Exactly solvable pieces for the SU(3) Heisenberg model on a 1/2-depleted face-centred cubic lattice, J = (2/3, 1/4, 1, 1)

SU(3) spins, each with three colours, sit on an infinite face-centred cubic lattice with 1/2 of its sites removed. Its 3D cell has four sites (A1, A2, B1, B2), and B1(0,−1,0) is B1 shifted by (0,−1,0) cells. Each cell's twelve bonds form four symmetry classes:
class 1, J₁ = 2/3: A1–B1, A1–B1(0,−1,0), A1–B2, A1–B2(1,0,0), A2–B1, A2–B1(0,−1,0), A2–B2, A2–B2(1,0,0) (making sheets)
class 2, J₂ = 1/4: A1–A2(0,0,−1) (making dimers)
class 3, J₃ = 1: A1–A2 (making dimers)
class 4, J₄ = 1: B1–B2, B1–B2(1,1,0) (making chains)
H = Σ J Pᵢⱼ counts each bond once, and Pᵢⱼ swaps two sites' colours. Bound the ground-state energy per site, e.

Decimal bounds are rounded outwards (lower ones down, upper ones up). Gaps and percentages come from the printed numbers.

Let pₖ be the mean of ⟨P⟩ over class k. The classes have 2, 1/4, 1/4 and 1/2 bonds per site, so e = (4/3)p₁ + (1/16)p₂ + (1/4)p₃ + (1/2)p₄. An operator inequality on a small piece, averaged over its symmetry copies, constrains p₁, p₂, p₃ and p₄ in any state. Minimizing e under such constraints gives a lower bound. A piece's sites are numbered as listed. The sum C of all swaps within a set equals Σ (column − row) over the boxes of its Young diagram, which has at most three rows, and subsets' diagrams combine by the Littlewood–Richardson rule. Diagrams are given by row lengths, in the order of the C terms.

Single bonds allow −1 ≤ p₁, p₂, p₃, p₄ ≤ 1, so e ≥ −103/48, with the optimum p = (−1, −1, −1, −1).

Stars.
(a) On the five-arm star {A1, A2, B1, B2, B1(0,−1,0), B2(1,0,0)}, P₁₂+P₁₃+P₁₄+P₁₅+P₁₆ = C(1…6) − C(2…6) has minimum −2, at [3,2,1] [3,2] (C = 0, 2) and [4,1,1] [4,1] (C = 3, 5), and next −1, for example at [2³] [2,2,1] (C = −3, −2). Its bonds 1–3, 1–4, 1–5, 1–6 (class 1) and 1–2 (class 3) give 4p₁ + p₃ ≥ −2, which the last optimum's −5 violates.
(b) On the six-arm star {B1, A1, A2, B2, A1(0,1,0), A2(0,1,0), B2(1,1,0)}, P₁₂+P₁₃+P₁₄+P₁₅+P₁₆+P₁₇ = C(1…7) − C(2…7) has minimum −2, at [3,3,1] [3,3] (C = 1, 3), [4,2,1] [4,2] (C = 3, 5) and [5,1,1] [5,1] (C = 7, 9), and next −1. Its bonds 1–2, 1–3, 1–5, 1–6 (class 1) and 1–4, 1–7 (class 4) give 4p₁ + 2p₄ ≥ −2, which the last optimum's −6 violates.
(c) The six-arm star {A1, A2, B1, B2, A2(0,0,−1), B1(0,−1,0), B2(1,0,0)} has the levels of (b). Its bonds 1–3, 1–4, 1–6, 1–7 (class 1), 1–5 (class 2) and 1–2 (class 3) give 4p₁ + p₂ + p₃ ≥ −2, which the last optimum's −6 violates.
By p₃ ≥ −1, (a), (b) and (c), e = (1/6)p₃ + (1/48)(4p₁ + p₃) + (1/4)(4p₁ + 2p₄) + (1/16)(4p₁ + p₂ + p₃) ≥ −1/6 − 1/24 − 1/2 − 1/8 = −5/6, now at p = (−1/4, 0, −1, −1/2).

Simplices.
(d) On the tetrahedron {A1, A2, B1, B2}, P₁₂+P₁₃+P₁₄+P₂₃+P₂₄+P₃₄ = C(1…4) has minimum −2, at [2,1,1], and next 0, at [2,2]. Its bonds 1–3, 1–4, 2–3, 2–4 (class 1), 1–2 (class 3) and 3–4 (class 4) give 4p₁ + p₃ + p₄ ≥ −2, which the last optimum's −5/2 violates.
By p₃ ≥ −1, (b), (c) and (d), e = (7/48)p₃ + (11/48)(4p₁ + 2p₄) + (1/16)(4p₁ + p₂ + p₃) + (1/24)(4p₁ + p₃ + p₄) ≥ −7/48 − 11/24 − 1/8 − 1/12 = −13/16, now at p = (0, −1, −1, −1).

Complete multipartite pieces gain nothing, as p = (0, −1, −1, −1) still satisfies all 3 inequalities kept for these pieces, which aren't listed here.

Pieces with weighted inner bonds.
(e) On the 5-site piece {A1, A2(0,0,−1), A2, B1, B2}, 3(P₁₂+P₁₃+P₁₄+P₁₅) + 2(P₃₄+P₃₅+P₄₅) = 3C(1…5) − 3C(2…5) + 2C(3…5) has minimum −6, at [2,2,1] [2,1,1] [1³] (C = −2, −2, −3), [2,2,1] [2,2] [2,1] (C = −2, 0, 0) and [3,1,1] [3,1] [2,1] (C = 0, 2, 0), and next 0. Its bonds 1–4, 1–5, 3–4, 3–5 (class 1), 1–2 (class 2), 1–3 (class 3) and 4–5 (class 4), counted with their weights, give 10p₁ + 3p₂ + 3p₃ + 2p₄ ≥ −6, which the last optimum's −8 violates.
(f) The 5-site piece {B1, B2(1,1,0), A1, A2, B2} has the levels of (e). Its bonds 1–3, 1–4, 3–5, 4–5 (class 1), 3–4 (class 3) and 1–2, 1–5 (class 4), counted with their weights, give 10p₁ + 2p₃ + 6p₄ ≥ −6, which the last optimum's −8 violates.
(g) On the 7-site piece {B1, A1, A2, B2, A1(0,1,0), A2(0,1,0), B2(1,1,0)}, 3(P₁₂+P₁₃+P₁₄+P₁₅+P₁₆+P₁₇) + P₂₃+P₂₄+P₃₄+P₅₆+P₅₇+P₆₇ = 3C(1…7) − 3C(2…7) + C(5…7) + C(2…4) has minimum −6, at [3,2,2] [3,2,1] [2,1] [1³] (C = −1, 0, 0, −3), [3,3,1] [3,3] [2,1] [2,1] (C = 1, 3, 0, 0) and [4,2,1] [4,2] [2,1] [2,1] (C = 3, 5, 0, 0), up to swapping like groups of sites, and next −3. Its eight class-1, two class-3 and two class-4 bonds, counted with their weights, give 16p₁ + 2p₃ + 6p₄ ≥ −6, which the last optimum's −8 violates.
By p₃ ≥ −1, (e), (f) and (g), e = (5/144)p₃ + (1/48)(10p₁ + 3p₂ + 3p₃ + 2p₄) + (7/432)(10p₁ + 2p₃ + 6p₄) + (13/216)(16p₁ + 2p₃ + 6p₄) ≥ −5/144 − 1/8 − 7/72 − 13/36 = −89/144, now at p = (0, −5/9, −1, −2/3).

Trial states give upper bounds.
A group of n sites, antisymmetrized in n colours, has P = −1 inside. Between groups of n and m sites with s colours in common, ⟨P⟩ = s/(nm).
Colour {A1, A2} with 1,2, {B1, B2(1,1,0)} with 1,3, {B2, B1(−1,−1,0)} with 2,3, {A1(0,0,1), A2(0,0,1)} with 1,3, {B2(0,0,1), B1(−1,−1,1)} with 1,2 and {A1(0,0,2), A2(0,0,2)} with 2,3, and repeat by (1,2,−1), (1,0,0) and (0,1,1). Then p₁ = 1/4, p₂ = 1/4, p₃ = −1 and p₄ = (3 × (−1) + 3 × 1/4)/6 = −3/8, so e ≤ −17/192 < −0.0885.
Colour {A1, B1, B2} with 1,2,3, {A2, B1(0,−1,0), B2(1,0,0)} with 1,2,3, {A1(0,0,1), A2(0,0,1), B2(0,0,1)} with 1,2,3 and {B1(0,0,1), A1(0,1,1), A2(0,1,1)} with 1,2,3, and repeat by (1,1,0), (1,0,1) and (1,−1,−1). Then p₁ = (8 × (−1) + 16 × 1/3)/24 = −1/9, p₂ = 1/3, p₃ = (2 × (−1) + 1/3)/3 = −5/9 and p₄ = (2 × (−1) + 4 × 1/3)/6 = −1/9, so e ≤ −139/432 < −0.3217.
Random colours have e = 103/144, and the second state gains 28/27 on that.

Each row keeps the pieces above it, except in the last column. Gaps run from the exact fractions above to the −139/432 of the second state, relative to that gain.
pieces added | inequalities kept for these pieces (the strongest for each left side) | e ≥ | gap | e ≥ from these and single bonds
single bonds | 8 | −2.1459 | 176% | −2.1459
stars | 18 | −0.8334 | 49% | −0.8334
simplices | 3 | −0.8125 | 47% | −0.9792
complete multipartite pieces | 3 | −0.8125 | 47% | −1.0903
pieces with weighted inner bonds | 87 | −0.6181 | 29% | −0.6181
The last column also rests on:
  2p₁ + p₃ + p₄ ≥ −2, from equal weights on the square {A1, B1, A2, B2} (opposite corners first)
  8p₁ + p₃ ≥ −3, from equal weights on the complete multipartite graph of 1 + 1 + 4 sites {A1, A2, B1, B2, B1(0,−1,0), B2(1,0,0)}
  for simplices, e = (1/16)p₂ + (1/12)(−p₃) + (1/6)p₄ + (1/3)(4p₁ + p₃ + p₄) ≥ −1/16 − 1/12 − 1/6 − 2/3 = −47/48
  for complete multipartite pieces, e = (1/16)p₂ + (7/18)p₄ + (1/9)(2p₁ + p₃ + p₄) + (5/36)(8p₁ + p₃) ≥ −1/16 − 7/18 − 2/9 − 5/12 = −157/144
Of the inequalities kept in all rows together, 102 aren't printed above, as no bound in the table needs them.

So −0.6181 ≤ e ≤ −0.3217. The second state leaves slack 4/9 in p₃ ≥ −1, 4 in (e), 28/9 in (f) and 22/9 in (g). Multiplied by 5/144, 1/48, 7/432 and 13/216, that is 5%, 28%, 17% and 50% of the gap of 8/27. With e ≤ −139/432, single bonds and the lettered inequalities force −0.750 ≤ p₁ ≤ 0.369; p₄ ≤ 0.857.

Varying J₁ alone also uses:
  8p₁ + p₃ ≥ −3, as above
  16p₁ + 4p₃ + 2p₄ ≥ −6, from weights 4 (1–2), 2 (1–3, 1–4, 1–5, 1–6, 2–3, 2–4, 2–5, 2–6) and 1 (3–4, 5–6) on the 6-site piece {A1, A2, B1, B2, B1(0,−1,0), B2(1,0,0)}
  8p₁ + p₂ + p₃ ≥ −3, from weights 1 (1–2, 1–3, 1–4, 1–5, 1–6, 1–7, 3–4, 3–5, 3–6, 3–7) on the 7-site piece {A1, A2(0,0,−1), A2, B1, B2, B1(0,−1,0), B2(1,0,0)}
  20p₁ + 4p₂ + 4p₃ + 2p₄ ≥ −8, from weights 4 (1–2, 1–3, 1–4, 1–5, 1–6, 1–7) and 1 (3–4, 3–5, 3–6, 3–7, 4–5, 6–7) on the 7-site piece {A1, A2(0,0,−1), A2, B1, B2, B1(0,−1,0), B2(1,0,0)}
The bound is then a broken line:
J₁ | optimal p | e ≥
0 to 35/72 | (1/5, −1, −1, −1) | −13/16 + (2/5)J₁
35/72 to 103/144 | (0, −5/9, −1, −2/3) | −89/144
103/144 to 25/32 | (−1/19, −9/19, −1, −10/19) | −165/304 − (2/19)J₁
25/32 to 133/160 | (−1/16, −7/16, −1, −1/2) | −135/256 − (1/8)J₁
133/160 to 19/20 | (−13/38, −3/19, −2/19, −1/19) | −1/16 − (13/19)J₁
19/20 to 1 | (−3/8, 0, 0, 0) | −(3/4)J₁
1 to 2 | (−1/2, 0, 1, 0) | 1/4 − J₁